NH⁷⁺ at a bond length of 0.4, 5dσ state: a lower bound for an excited state, by cutting at its nodes

An electron moves around two fixed nuclei on the z axis: A, of charge 7, at z = −0.2, and B, of charge 1, at z = 0.2. Its distances are a from A and b from B. In atomic units, without the constant Coulomb energy between A and B,
  H = −∇²/2 + V, with V = −7/a − 1/b.
Use the prolate spheroidal coordinates λ = 5(a + b)/2 and μ = 5(a − b)/2, and let p = λ² − μ², so that λ ≥ 1, −1 ≤ μ ≤ 1 and V = 30μ/p − 40λ/p. The eigenfunctions with angular momentum 0 about the axis can be taken to be a function of λ times a function of μ. E is the energy of the one with two nodes in λ and two nodes in μ, named here by its united-atom limit. Numerically, E ≈ −1.29271 (computed). The task is to prove E ≥ −1.3 without a basis set.

On functions of λ and μ, 0.08p(H + 1.3) acts as the sum of
  L = −(λ² − 1)∂²/∂λ² − 2λ∂/∂λ + 0.104λ² − 3.2λ and
  M = −(1 − μ²)∂²/∂μ² + 2μ∂/∂μ + 2.4μ − 0.104μ².
Let F be L's eigenvalue with two nodes, and G be M's with two nodes. If −1.3 is replaced by a higher energy, F + G falls, because p > 0, and it vanishes at E. So the claim is that F + G ≥ 0. Numerically F ≈ −6.0217 and G ≈ 6.0869, so the two lower bounds can afford to lose 0.0652 between them.

To bound an eigenvalue with n nodes, cut the range at any n points. Vanishing there is n conditions, so by the min–max principle the eigenvalue is at least the lowest of the pieces' own lowest eigenvalues, for functions that vanish at the cuts. Nothing is lost if the cuts are at the true nodes. By Barta's inequality, a piece's lowest eigenvalue is at least the infimum of w = Lφ/φ, or Mφ/φ, for any smooth φ that is positive inside it. Take φ to be exp(−S) times a factor that vanishes at the cuts, with separate coefficients in S on each piece. Each round works on one variable, and first tries moving its cuts, if any are free to move. If there are none, or that wins back too little of the loss, it adds a term instead. The terms to try are drawn at random from a short list, with some constants sized from the computed mean of λ on its outermost piece. They are judged by the total over the pieces, since moving the cuts can share out a gain. Optimized values are only computed. The losses come from the printed numbers, as does the final percentage, which is rounded up.

A hydrogen-like 5d orbital with this energy has its radial nodes at r ≈ 1.35 and 2.99. At that distance from the axis in the midplane, λ = √(1 + 25r²), so first cut at λ = 6.8 and 15.
On 1 ≤ λ ≤ 6.8, with φ = (6.8 − λ) exp(−αλ),
  w = −α²(λ² − 1) + (2α − 3.2)λ + 0.104λ² − 2α(λ² − 1)/(6.8 − λ) + 2λ/(6.8 − λ).
The best choice is α ≈ −0.092, for which inf w ≈ −8.2.
On 6.8 ≤ λ ≤ 15, with φ = (15 − λ)(λ − 6.8) exp(−αλ),
  w = −α²(λ² − 1) + (2α − 3.2)λ + 0.104λ² − (2 + 43.6λ − 6λ²)/((15 − λ)(λ − 6.8)) + 2α(21.8 − 2λ)(λ² − 1)/((15 − λ)(λ − 6.8)).
The best choice is α ≈ 0.134, for which inf w ≈ −7.8.
On λ ≥ 15, with φ = (λ − 15) exp(−αλ),
  w = −α²(λ² − 1) + (2α − 3.2)λ + 0.104λ² + 2α(λ² − 1)/(λ − 15) − 2λ/(λ − 15).
The best choice is α ≈ 0.175, for which inf w ≈ −9.4.

First cut μ at the nodes of the united atom's spherical harmonic, μ = −0.58 and 0.58. With only μ in S, some piece has no bound (computed), so include μ² too.
On −1 ≤ μ ≤ −0.58, with φ = (−0.58 − μ) exp(−αμ − βμ²),
  w = 2β(1 − μ²) + (2.4 − 2α)μ − (4β + 0.104)μ² − 2α(1 − μ²)/(−0.58 − μ) − 2μ/(−0.58 − μ) − 4βμ(1 − μ²)/(−0.58 − μ) − (1 − μ²)(α + 2βμ)².
The best choice is α ≈ 0.980 and β ≈ 0.109, for which inf w ≈ 3.78.
On −0.58 ≤ μ ≤ 0.58, with φ = (0.58 + μ)(0.58 − μ) exp(−αμ − βμ²),
  w = 2β(1 − μ²) + (2.4 − 2α)μ − (4β + 0.104)μ² − (6μ² − 2)/((0.58 + μ)(0.58 − μ)) − 4αμ(1 − μ²)/((0.58 + μ)(0.58 − μ)) − 8βμ²(1 − μ²)/((0.58 + μ)(0.58 − μ)) − (1 − μ²)(α + 2βμ)².
The best choice is α ≈ 0.114 and β ≈ −0.109, for which inf w ≈ 5.66.
On 0.58 ≤ μ ≤ 1, with φ = (μ − 0.58) exp(−αμ − βμ²),
  w = 2β(1 − μ²) + (2.4 − 2α)μ − (4β + 0.104)μ² + 2α(1 − μ²)/(μ − 0.58) + 2μ/(μ − 0.58) + 4βμ(1 − μ²)/(μ − 0.58) − (1 − μ²)(α + 2βμ)².
The best choice is α ≈ −1.18 and β ≈ 0.327, for which inf w ≈ 8.11.

Round 1. The bounds lose 3.4 on F and 2.3 on G, so work on F. The lowest piece is λ ≥ 15. A piece's level rises as it shrinks, so adjust the cuts numerically, towards equal bounds. Rounded, the new cuts are at λ = 6.9 and 15.4, and inf w on the pieces is −8.29, −8.35 and −8.44.

Round 2. The bounds lose 2.4 on F and 2.3 on G, so work on F. An attempt to move the cuts gains little. The piece whose bound is furthest below its own computed level is λ ≥ 15.4, where the best S is about 0.175λ, for which w is 155.1, 4.7, −8.0, 0.3 and 65.8 at λ = 15.7, 17.7, 21.6, 31.3 and 50.5. Try another term in S:
  term | inf w on each piece
  1/(30 + λ) | −7.04, −6.89, −5.67
  λ² | −7.19, −7.13, −8.44
  1/(1 + λ) | −6.55, −6.78, −4.45
  ln(30 + λ) | −7.09, −6.97, −6.97
  1/λ | −7.25, −6.90, −4.58
On the unbounded piece, λ² or λ³ would send w to −∞, so neither is ever used there, and the last entry in such a row is just the old bound.
Keep 1/(1 + λ), which has the highest total, so that S = αλ + β/(1 + λ).

Round 3. The bounds lose 0.76 on F and 2.3 on G, so work on G. The lowest piece is −1 ≤ μ ≤ −0.58. A piece's level rises as it shrinks, so adjust the cuts numerically, towards equal bounds. Rounded, the new cuts are at μ = −0.68704 and 0.41684, and inf w on the pieces is 6.0763, 6.0764 and 6.0763.

Round 4. The bounds lose 0.76 on F and 0.011 on G, so work on F. The lowest piece is 6.9 ≤ λ ≤ 15.4. A piece's level rises as it shrinks, so adjust the cuts numerically, towards equal bounds. Rounded, the new cuts are at λ = 6.64 and 14.77, and inf w on the pieces is −6.249, −6.251 and −6.265.

Round 5. The bounds lose 0.24 on F and 0.011 on G, so work on F. An attempt to move the cuts gains little. The piece whose bound is furthest below its own computed level is 6.64 ≤ λ ≤ 14.77, where the best S is about 0.2213λ + 11.1/(1 + λ), for which w is −5.26, −5.87, −6.25, −5.69 and 0.49 at λ = 7, 8.8, 10.7, 12.5 and 14.1. Try another term in S:
  term | inf w on each piece
  1/(20 + λ) | −6.086, −5.934, −5.987
  1/λ | −6.185, −5.951, −6.022
  λ³ | −6.098, −6.016, −6.265
  ln(20 + λ) | −6.081, −5.952, −5.972
Keep ln(20 + λ), which has the highest total, so that S = αλ + β/(1 + λ) + γ ln(20 + λ).

Round 6. The bounds lose 0.059 on F and 0.011 on G, so work on F. The lowest piece is 1 ≤ λ ≤ 6.64. A piece's level rises as it shrinks, so adjust the cuts numerically, towards equal bounds. Rounded, the new cuts are at λ = 6.606 and 14.743, and inf w on the pieces is −6.0444, −6.0434 and −6.0436.

The bounds are now about −6.0444 and 6.0763, whose sum is safely positive. So it is enough to prove F ≥ −6.06 and G ≥ 6.06. On each piece, try subsets of the terms, and keep the fewest that leave room for rounding. Round their coefficients one at a time, optimizing the rest again. With these rounded coefficients, each piece's inequality is one for a polynomial on an interval, and is proved by Bernstein subdivision:
  1 ≤ λ ≤ 6.606: φ = (6.606 − λ) exp(−S) with S = 0.997λ + 5.6/(1 + λ) − 20 ln(20 + λ) gives w ≥ −6.06
  6.606 ≤ λ ≤ 14.743: φ = (14.743 − λ)(λ − 6.606) exp(−S) with S = 0.396λ + 8/(1 + λ) − 6 ln(20 + λ) gives w ≥ −6.06
  λ ≥ 14.743: φ = (λ − 14.743) exp(−S) with S = 0.322λ + 38/(1 + λ) − 3.4 ln(20 + λ) gives w ≥ −6.06
  −1 ≤ μ ≤ −0.68704: φ = (−0.68704 − μ) exp(−S) with S = 1.69μ + 0.3μ² gives w ≥ 6.06
  −0.68704 ≤ μ ≤ 0.41684: φ = (0.41684 − μ)(0.68704 + μ) exp(−S) with S = 0.4μ gives w ≥ 6.06
  0.41684 ≤ μ ≤ 1: φ = (μ − 0.41684) exp(−S) with S = −0.58μ + 0.2μ² gives w ≥ 6.06
Hence F + G ≥ 0, and E ≥ −1.3, which is within 0.57% of the computed E.